Gap of a frustration-free condensate with 4 modes

N bosons with annihilators a, b, c, d have the Hamiltonian H/N, where H = B₁†B₁ + B₂†B₂ + B₃†B₃ + B₄†B₄ + B₅†B₅ + B₆†B₆ + B₇†B₇ and
B₁ = 4a² − b²
B₂ = ab − 2cd
B₃ = 2ad − bc
B₄ = b² − 2bd
B₅ = b² − 4c²
B₆ = b² − 4cd
B₇ = cd − d²
Bound the least nonzero level Δ as N → ∞.

All bounds are rounded outwards (lower ones down, upper ones up). The percentage width comes from the printed bounds.

H is a sum of positive terms hᵢⱼ, one for each pair of particles. On monomials in the creation operators it acts by differentiation, and is an integer matrix. Two particles: H = [[32,0,−8,0,0,0,0], [0,1,0,0,0,−2,0], [−8,0,8,−2,−8,−4,0], [0,0,−4,4,0,0,0], [0,0,−8,0,32,0,0], [0,−2,−8,0,0,21,−2], [0,0,0,0,0,−1,2]] on a²,ab,b²,bd,c²,cd,d²; H = [[4,−2], [−2,1]] on ad,bc; and H = 0 on any other pair. So a pair term has norm at most 36.824.

Upper bounds. A condensate φ on which every B vanishes has zero energy. Move one boson to an eigenvector of the weighted sum of ∇B∇Bᵀ/|φ|². That state is an eigenstate of H/N up to an error of order 1/√N, so each nonzero eigenvalue x is at least Δ. For example, by amplitudes a:b:c:d,
1:2:1:1 has [[72,−32,−8,0], [−32,54,−48,−28], [−8,−48,89,15], [0,−28,15,41]]/7, x(49x³ − 1792x² + 19516x − 60976) = 0, so Δ ≤ 5.430.

Lower bounds. H² sums products of pair terms that coincide (≥ 0), share one particle (T) or are disjoint (R ≥ 0). If T + tR ≥ κH for n particles and some fixed t, averaging over the n-subsets of N particles gives T + tR(n − 3)/(N − 3) ≥ κH(N − 2)/(n − 2). For large N the left side is at most H², so Δ ≥ κ/(n − 2).

Lower bounds on Δ as n grows. Knabe's version uses only the n-particle gap ε and the pair term's norm, and the other columns are κ/(n − 2):
n | largest matrix | gap ε of H ≥ | Knabe (ε − 36.824)/(n − 2) | t = 0 | t = 1 | t = 100 | seconds
3 | 20 | 1.705 | none | fails (≈ −12) | fails (≈ −12) | fails (≈ −12) | 0.02
4 | 35 | 6.496 | none | fails (≈ −5.1) | fails (≈ −3.2) | 3.98 | 0.03
5 | 56 | 11.43 | none | fails (≈ −2.4) | 0.0297 | 5.28 | 0.04
7 | 120 | 23.71 | none | fails (≈ −0.033) | 2.54 | 5.376 | 0.07
10 | 286 | 43.9 | 0.8845 | 1.22 | 3.82 | 5.401 | 0.4

So 5.401 ≤ Δ ≤ 5.430, a width of 0.53% of the upper bound. A worst state (uncertified) at n = 10, t = 100 has mean composition 13:52:14:21%, against 14.3:57.1:14.3:14.3% for the best condensate above.